The size of the ground state of a linear potential with an exponential centre, from energies alone

In the continuum in three dimensions, H = −∇² + V(r) (ħ = 1, mass ½), with V(r) = r + e^(−r). Without its wavefunction, bound the ground state's kinetic energy ⟨T⟩, ⟨r²⟩, ⟨1/r⟩, the probability P of r < 2, and the polarizability α, defined by the second-order shift −½αF² under a potential Fz. Each gap is relative to the middle of its interval.

Bounds are rounded outwards (lower ones down, upper ones up), and the least transition energy Δ is rounded down. Gaps and other percentages come from the printed numbers.

Validated node counts give 2.5873539 < E < 2.587354 for the ground state, and put the lowest p level above 3.4950607. So every dipole transition costs at least Δ = 0.907706. The Thomas–Reiche–Kuhn sum Σ(Eₙ − E)|⟨n|z|0⟩|² = 1 then gives ⟨r²⟩ ≤ 3/Δ ≤ 3.3051 and ⟨T⟩ ≥ 3Δ/4 ≥ 0.68077 (Bertlmann–Martin).

For any f, the ground-state energy E(δ) of H + δf is concave in δ, with slope ⟨f⟩ at 0. So ⟨f⟩ lies between (E(δ) − E)/δ and (E − E(−δ))/δ, which need only lower bounds on E(±δ) and the upper bound on E. A numerical wavefunction was used to choose the size of δ, but any δ gives valid bounds.

For f = T, which changes the mass:
δ | E(δ) above | lower | E(−δ) above | upper | gap
0.1 | 2.65388 | 0.665 | 2.51668 | 0.707 | 6.1%
0.02 | 2.6009703 | 0.6808 | 2.5735727 | 0.6891 | 1.2%
0.004 | 2.5900902 | 0.6840 | 2.5846110 | 0.6858 | 0.26%

For f = r², H − δf is unbounded below, which gives no upper bound:
δ | E(δ) above | lower
0.02 | 2.651484 | 3.206
0.004 | 2.6004683 | 3.278
0.0008 | 2.5899890 | 3.2937

For f = 1/r:
δ | E(δ) above | lower | E(−δ) above | upper | gap
0.1 | 2.66396 | 0.766 | 2.50902 | 0.784 | 2.3%
0.02 | 2.6028105 | 0.7728 | 2.5718285 | 0.7763 | 0.45%
0.004 | 2.5904507 | 0.77417 | 2.5842544 | 0.77490 | 0.094%

For P, f is 1 inside r = 2 and 0 outside:
δ | E(δ) above | lower | E(−δ) above | upper | gap
0.1 | 2.65668 | 0.693 | 2.51628 | 0.711 | 2.6%
0.02 | 2.6013623 | 0.7004 | 2.5732760 | 0.7039 | 0.50%
0.004 | 2.5901612 | 0.70180 | 2.5845439 | 0.70253 | 0.10%

From ⟨T⟩ ≤ 0.6858, Heisenberg's inequality gives ⟨r²⟩ ≥ 2.25/⟨T⟩ ≥ 3.2808, and its Coulomb version gives ⟨1/r⟩ ≤ √⟨T⟩ ≤ 0.82814. The first is exact for a Gaussian and the second for an exponential. At the uncertified true values, ⟨T⟩ ≈ 0.68490, ⟨r²⟩ ≈ 3.2978 and ⟨1/r⟩ ≈ 0.77455, these two inequalities miss by 0.38% and 6.8%, while the sum rule misses ⟨r²⟩ by 0.22% and ⟨T⟩ by 0.60%.

Altogether 3.2937 ≤ ⟨r²⟩ ≤ 3.3051. Since α = 2Σ|⟨n|z|0⟩|²/(Eₙ − E), Cauchy–Schwarz with the sum rule gives α ≥ ⟨r²⟩²/4.5 ≥ 2.410 (Kirkwood), and replacing each denominator by Δ gives α ≤ 2⟨r²⟩/(3Δ) ≤ 2.428.

The same steps for other parameters, each with its own small δ:
- V = r + e^(−3r) has Δ = 0.99116 and 0.7433 ≤ ⟨T⟩ ≤ 0.752, so 2.992 ≤ ⟨r²⟩ ≤ 3.027, which miss the uncertified 3.0154 by 0.78% and 0.38%. Concavity gives ⟨r²⟩ ≥ 3.012, so 2.01 ≤ α ≤ 2.04.
- V = r + 8e^(−r) has Δ = 0.42049 and 0.3153 ≤ ⟨T⟩ ≤ 0.3753, so 5.995 ≤ ⟨r²⟩ ≤ 7.135, which miss the uncertified 6.8645 by 13% and 3.9%. Concavity gives ⟨r²⟩ ≥ 6.860, so 10.4 ≤ α ≤ 11.4.
- V = r + 8e^(−3r) has Δ = 0.82016 and 0.6151 ≤ ⟨T⟩ ≤ 0.6252, so 3.598 ≤ ⟨r²⟩ ≤ 3.658, which miss the uncertified 3.6505 by 1.4% and 0.21%. Concavity gives ⟨r²⟩ ≥ 3.646, so 2.95 ≤ α ≤ 2.98.